Kerr modes with pair hopping on a pentagon

The a are boson annihilation operators, with no limit on the numbers n = a†a. Enclose the lowest eigenvalue E₀ of
  (a) H = −8a₁†a₁ − 8a₂†a₂ − 8a₃†a₃ − 8a₄†a₄ − 8a₅†a₅ + 5a₁†²a₁² + 5a₂†²a₂² + 5a₃†²a₃² + 5a₄†²a₄² + 5a₅†²a₅² − (2a₁ + 2a₂ + 2a₃ + 2a₄ + 2a₅ + 2a₂†²a₁² + 2a₅†²a₁² + 2a₃†²a₂² + 2a₄†²a₃² + 2a₅†²a₄² + h.c.)
  (b) H = −8a₁†a₁ − 8a₂†a₂ − 8a₃†a₃ − 8a₄†a₄ − 8a₅†a₅ + 3a₁†²a₁² + 3a₂†²a₂² + 3a₃†²a₃² + 3a₄†²a₄² + 3a₅†²a₅² − (3a₁ + 3a₂ + 3a₃ + 3a₄ + 3a₅ + a₂†²a₁² + a₅†²a₁² + a₃†²a₂² + a₄†²a₃² + a₅†²a₄² + h.c.)
  (c) H = 2a₁†a₁ + 2a₂†a₂ + 2a₃†a₃ + 2a₄†a₄ + 2a₅†a₅ + 5a₁†²a₁² + 5a₂†²a₂² + 5a₃†²a₃² + 5a₄†²a₄² + 5a₅†²a₅² − (6a₁ + 6a₂ + 6a₃ + 6a₄ + 6a₅ + 2a₂†²a₁² + 2a₅†²a₁² + 2a₃†²a₂² + 2a₄†²a₃² + 2a₅†²a₄² + h.c.)

(a) With |A|² = A†A, put each term that changes the n's into a square:
  2|a₁² − a₂²|² = 2a₁†²a₁² + 2a₂†²a₂² − (2a₂†²a₁² + h.c.)
  2|a₁² − a₅²|² = 2a₁†²a₁² + 2a₅†²a₅² − (2a₅†²a₁² + h.c.)
  2|a₂² − a₃²|² = 2a₂†²a₂² + 2a₃†²a₃² − (2a₃†²a₂² + h.c.)
  2|a₃² − a₄²|² = 2a₃†²a₃² + 2a₄†²a₄² − (2a₄†²a₃² + h.c.)
  2|a₄² − a₅²|² = 2a₄†²a₄² + 2a₅†²a₅² − (2a₅†²a₄² + h.c.)
  |−2 + a₁|² = 4 + a₁†a₁ − (2a₁ + h.c.)
  |−2 + a₂|² = 4 + a₂†a₂ − (2a₂ + h.c.)
  |−2 + a₃|² = 4 + a₃†a₃ − (2a₃ + h.c.)
  |−2 + a₄|² = 4 + a₄†a₄ − (2a₄ + h.c.)
  |−2 + a₅|² = 4 + a₅†a₅ − (2a₅ + h.c.)
Since a†²a² = n(n − 1), what is left is −20 and a function of each whole number n:
  n₁(n₁ − 1) − 9n₁ ≥ −25, at n₁ = 5
  n₂(n₂ − 1) − 9n₂ ≥ −25, at n₂ = 5
  n₃(n₃ − 1) − 9n₃ ≥ −25, at n₃ = 5
  n₄(n₄ − 1) − 9n₄ ≥ −25, at n₄ = 5
  n₅(n₅ − 1) − 9n₅ ≥ −25, at n₅ = 5
The squares are nonnegative, so adding all this gives E₀ ≥ −145.

For an upper bound, take coherent states with α = (2, 2, 2, 2, 2), which replace each a and a† by its α. Then ⟨H⟩ = −8·4 − 8·4 − 8·4 − 8·4 − 8·4 + 5·16 + 5·16 + 5·16 + 5·16 + 5·16 − 4·2 − 4·2 − 4·2 − 4·2 − 4·2 − 4·16 − 4·16 − 4·16 − 4·16 − 4·16 = −120.

Hence −145 ≤ E₀ ≤ −120, a gap of 21% of the trial energy's depth below the vacuum (at 0).

(b) Take
  |a₁² − a₂²|² = a₁†²a₁² + a₂†²a₂² − (a₂†²a₁² + h.c.)
  |a₁² − a₅²|² = a₁†²a₁² + a₅†²a₅² − (a₅†²a₁² + h.c.)
  |a₂² − a₃²|² = a₂†²a₂² + a₃†²a₃² − (a₃†²a₂² + h.c.)
  |a₃² − a₄²|² = a₃†²a₃² + a₄†²a₄² − (a₄†²a₃² + h.c.)
  |a₄² − a₅²|² = a₄†²a₄² + a₅†²a₅² − (a₅†²a₄² + h.c.)
  (3/2)|−2 + a₁|² = 6 + (3/2)a₁†a₁ − (3a₁ + h.c.)
  (3/2)|−2 + a₂|² = 6 + (3/2)a₂†a₂ − (3a₂ + h.c.)
  (3/2)|−2 + a₃|² = 6 + (3/2)a₃†a₃ − (3a₃ + h.c.)
  (3/2)|−2 + a₄|² = 6 + (3/2)a₄†a₄ − (3a₄ + h.c.)
  (3/2)|−2 + a₅|² = 6 + (3/2)a₅†a₅ − (3a₅ + h.c.)
What is left is −30 and
  n₁(n₁ − 1) − (19/2)n₁ ≥ −55/2, at n₁ = 5
  n₂(n₂ − 1) − (19/2)n₂ ≥ −55/2, at n₂ = 5
  n₃(n₃ − 1) − (19/2)n₃ ≥ −55/2, at n₃ = 5
  n₄(n₄ − 1) − (19/2)n₄ ≥ −55/2, at n₄ = 5
  n₅(n₅ − 1) − (19/2)n₅ ≥ −55/2, at n₅ = 5
So E₀ ≥ −335/2 = −167.5.

For an upper bound, take coherent states with α = (2.2, 2.2, 2.2, 2.2, 2.2). Then ⟨H⟩ = −8·4.84 − 8·4.84 − 8·4.84 − 8·4.84 − 8·4.84 + 3·23.4256 + 3·23.4256 + 3·23.4256 + 3·23.4256 + 3·23.4256 − 6·2.2 − 6·2.2 − 6·2.2 − 6·2.2 − 6·2.2 − 2·23.4256 − 2·23.4256 − 2·23.4256 − 2·23.4256 − 2·23.4256 = −142.472.

Hence −167.5 ≤ E₀ ≤ −142.472, a gap of 18% of the trial energy's depth below the vacuum (at 0).

(c) Take
  2|a₁² − a₂²|² = 2a₁†²a₁² + 2a₂†²a₂² − (2a₂†²a₁² + h.c.)
  2|a₁² − a₅²|² = 2a₁†²a₁² + 2a₅†²a₅² − (2a₅†²a₁² + h.c.)
  2|a₂² − a₃²|² = 2a₂†²a₂² + 2a₃†²a₃² − (2a₃†²a₂² + h.c.)
  2|a₃² − a₄²|² = 2a₃†²a₃² + 2a₄†²a₄² − (2a₄†²a₃² + h.c.)
  2|a₄² − a₅²|² = 2a₄†²a₄² + 2a₅†²a₅² − (2a₅†²a₄² + h.c.)
  |−3 + 2a₁|² = 9 + 4a₁†a₁ − (6a₁ + h.c.)
  |−3 + 2a₂|² = 9 + 4a₂†a₂ − (6a₂ + h.c.)
  |−3 + 2a₃|² = 9 + 4a₃†a₃ − (6a₃ + h.c.)
  |−3 + 2a₄|² = 9 + 4a₄†a₄ − (6a₄ + h.c.)
  |−3 + 2a₅|² = 9 + 4a₅†a₅ − (6a₅ + h.c.)
What is left is −45 and
  n₁(n₁ − 1) − 2n₁ ≥ −2, at n₁ = 1
  n₂(n₂ − 1) − 2n₂ ≥ −2, at n₂ = 1
  n₃(n₃ − 1) − 2n₃ ≥ −2, at n₃ = 1
  n₄(n₄ − 1) − 2n₄ ≥ −2, at n₄ = 1
  n₅(n₅ − 1) − 2n₅ ≥ −2, at n₅ = 1
So E₀ ≥ −55.

For an upper bound, take coherent states with α = (1.2, 1.2, 1.2, 1.2, 1.2). Then ⟨H⟩ = 2·1.44 + 2·1.44 + 2·1.44 + 2·1.44 + 2·1.44 + 5·2.0736 + 5·2.0736 + 5·2.0736 + 5·2.0736 + 5·2.0736 − 12·1.2 − 12·1.2 − 12·1.2 − 12·1.2 − 12·1.2 − 4·2.0736 − 4·2.0736 − 4·2.0736 − 4·2.0736 − 4·2.0736 = −47.232.

Hence −55 ≤ E₀ ≤ −47.232, a gap of 16% of the trial energy's depth below the vacuum (at 0).